Weighted Anderson clusters for the spin-(½, 1, ½, ½) Heisenberg ladder with columnar dimerization

Each cell n ∈ ℤ has spins aₙ, bₙ, cₙ and dₙ of lengths ½, 1, ½ and ½ (ħ = 1), and

H = Σₙ [aₙ·cₙ + bₙ·dₙ + 1.5 (cₙ·aₙ₊₁ + dₙ·bₙ₊₁) + 0.75 (aₙ·bₙ + cₙ·dₙ)].

Bound the ground-state energy per cell, e, by sharing each coupling among its copies in a finite cluster, equally and then optimally.

Gaps and percentage ranges come from the printed, rounded bounds, and the ranges are rounded outwards (lower ends down, upper ends up).

If the translates of K add up to H, then e is at least K's lowest level. All bounds are verified and rounded outwards. On the consecutive sites a₁, b₁, c₁, d₁, a₂, b₂ (written a₁…b₂), equal shares give

K = a₁·c₁ + b₁·d₁ + (3/2) (c₁·a₂ + d₁·b₂) + (3/8) (a₁·b₁ + a₂·b₂) + (3/4) c₁·d₁.

The sectors of K begin at −3.060 for total spin 0 (6 multiplets), −3.728 for 1 (13), −3.070 for 2 (11), −1.149 for 3 (5) and 2.4375 for 4 (1). So e ≥ −3.728.

The lowest multiplet has ⟨a₁·b₁⟩ = −0.78 and ⟨a₂·b₂⟩ = −0.55. To first order, moving part of a positive coupling to a copy with a higher mean raises the level. Optimizing and rounding gives

K = a₁·c₁ + b₁·d₁ + 1.5 c₁·a₂ + 1.5 d₁·b₂ + 0.25 a₁·b₁ + 0.5 a₂·b₂ + 0.75 c₁·d₁.

The sectors of K begin at −3.012 for total spin 0, −3.7092 for 1, −3.126 for 2, −1.161 for 3 and 2.4375 for 4. So e ≥ −3.710.

Matrix-product states of bond dimension χ give e ≤ −3.032 (χ = 2), −3.415 (χ = 4), −3.436 (χ = 8) and −3.439 (χ = 16 to 48). For 10 of the 24 clusters tried, picked by their results, the table has the lower bound with equal shares, that level's total spin, and the bound with optimized shares. A gap is the distance to −3.439 as a fraction of |e| ≈ 3.439.

cluster | spins | states | equal shares | total spin | gap | optimized | gap | time
b₁…c₂ | 6 | 144 | −3.577 | 2 | 4.0% | −3.577 | 4.0% | 0.02 s
c₁…a₃ | 7 | 192 | −4.062 | 0 | 18% | −4.027 | 17% | 0.06 s
a₁…c₂ | 7 | 288 | −3.662 | 3/2 | 6.5% | −3.568 | 3.8% | 0.06 s
b₁…d₂ | 7 | 288 | −3.728 | 3/2 | 8.4% | −3.575 | 4.0% | 0.06 s
d₁…b₃ | 7 | 288 | −3.806 | ½ | 11% | −3.708 | 7.8% | 0.07 s
c₁…b₃ | 8 | 576 | −3.672 | 1 | 6.8% | −3.552 | 3.3% | 0.1 s
b₁…b₃ | 9 | 1728 | −3.556 | 2 | 3.4% | −3.520 | 2.4% | 0.2 s
b₁…c₃ | 10 | 3456 | −3.515 | 5/2 | 2.2% | −3.497 | 1.7% | 0.3 s
a₁…c₃ | 11 | 6912 | −3.575 | 2 | 4.0% | −3.496 | 1.7% | 1 s
c₁…b₄ | 12 | 13824 | −3.570 | 3/2 | 3.8% | −3.487 | 1.4% | 3 s

So −3.487 ≤ e ≤ −3.439. The lower bound comes from the row c₁…b₄, whose shares are listed below. The cluster c₁…a₃, which cuts a₁·c₁, b₁·d₁ on the left and a₃·c₃, d₂·b₃, a₃·b₃ on the right, leaves an optimized gap of 0.588, which is 4.6 times the 0.129 of a₁…c₂, which cuts c₀·a₁, d₀·b₁ on the left and b₂·d₂, c₂·a₃, c₂·d₂ on the right. On b₁…b₃ optimizing gains 0.036. With the rest kept equal, reweighting bₙ·dₙ alone recovers 7% of the unrounded gain; cₙ·aₙ₊₁ and dₙ·bₙ₊₁ alone, 7%; aₙ·bₙ and cₙ·dₙ alone, 52% (separate gains need not add up).

On c₁…b₄, the rounded shares below, listed from left to right, prove e ≥ −3.487. At the optimum, some state of the lowest level gives all copies of a term one mean. The means are uncertified.

term | copies' means at equal shares | new shares | common mean at the optimum | trial state
aₙ·cₙ | −0.36, −0.36 | 0.48, 0.52 | −0.305 | −0.274
bₙ·dₙ | −0.69, −0.68 | 0.49, 0.51 | −0.589 | −0.561
cₙ·aₙ₊₁ | −0.51, −0.42, −0.48 | 0.4, 0.91, 0.19 | −0.493 | −0.497
dₙ·bₙ₊₁ | −0.91, −0.70, −0.75 | 0.08, 0.82, 0.6 | −0.813 | −0.813
aₙ·bₙ | −0.51, −0.58, −0.70 | 0.25, 0.46, 0.04 | −0.596 | −0.598
cₙ·dₙ | −0.28, −0.24, −0.23 | −0.01, 0.42, 0.34 | −0.251 | −0.254

The classical energy is −2.4375, so fluctuations deepen it by 41.0 to 43.1%. Linear spin-wave theory gives −3.3544, above [−3.487, −3.439].

With coupling J on aₙ·bₙ and cₙ·dₙ, the cluster a₁…b₂ has these rounded best shares. The upper bounds use χ ≤ 16.

J | equal-share bound | shares of aₙ·bₙ | e ≥ | e ≤
0.375 | −3.432 | 3/64, 21/64 | −3.412 | −3.170
1.125 | −4.078 | 0.4, 0.725 | −4.060 | −3.796
1.5 | −4.476 | 0.5, 1 | −4.459 | −4.215
2.25 | −5.389 | 0.75, 1.5 | −5.376 | −5.177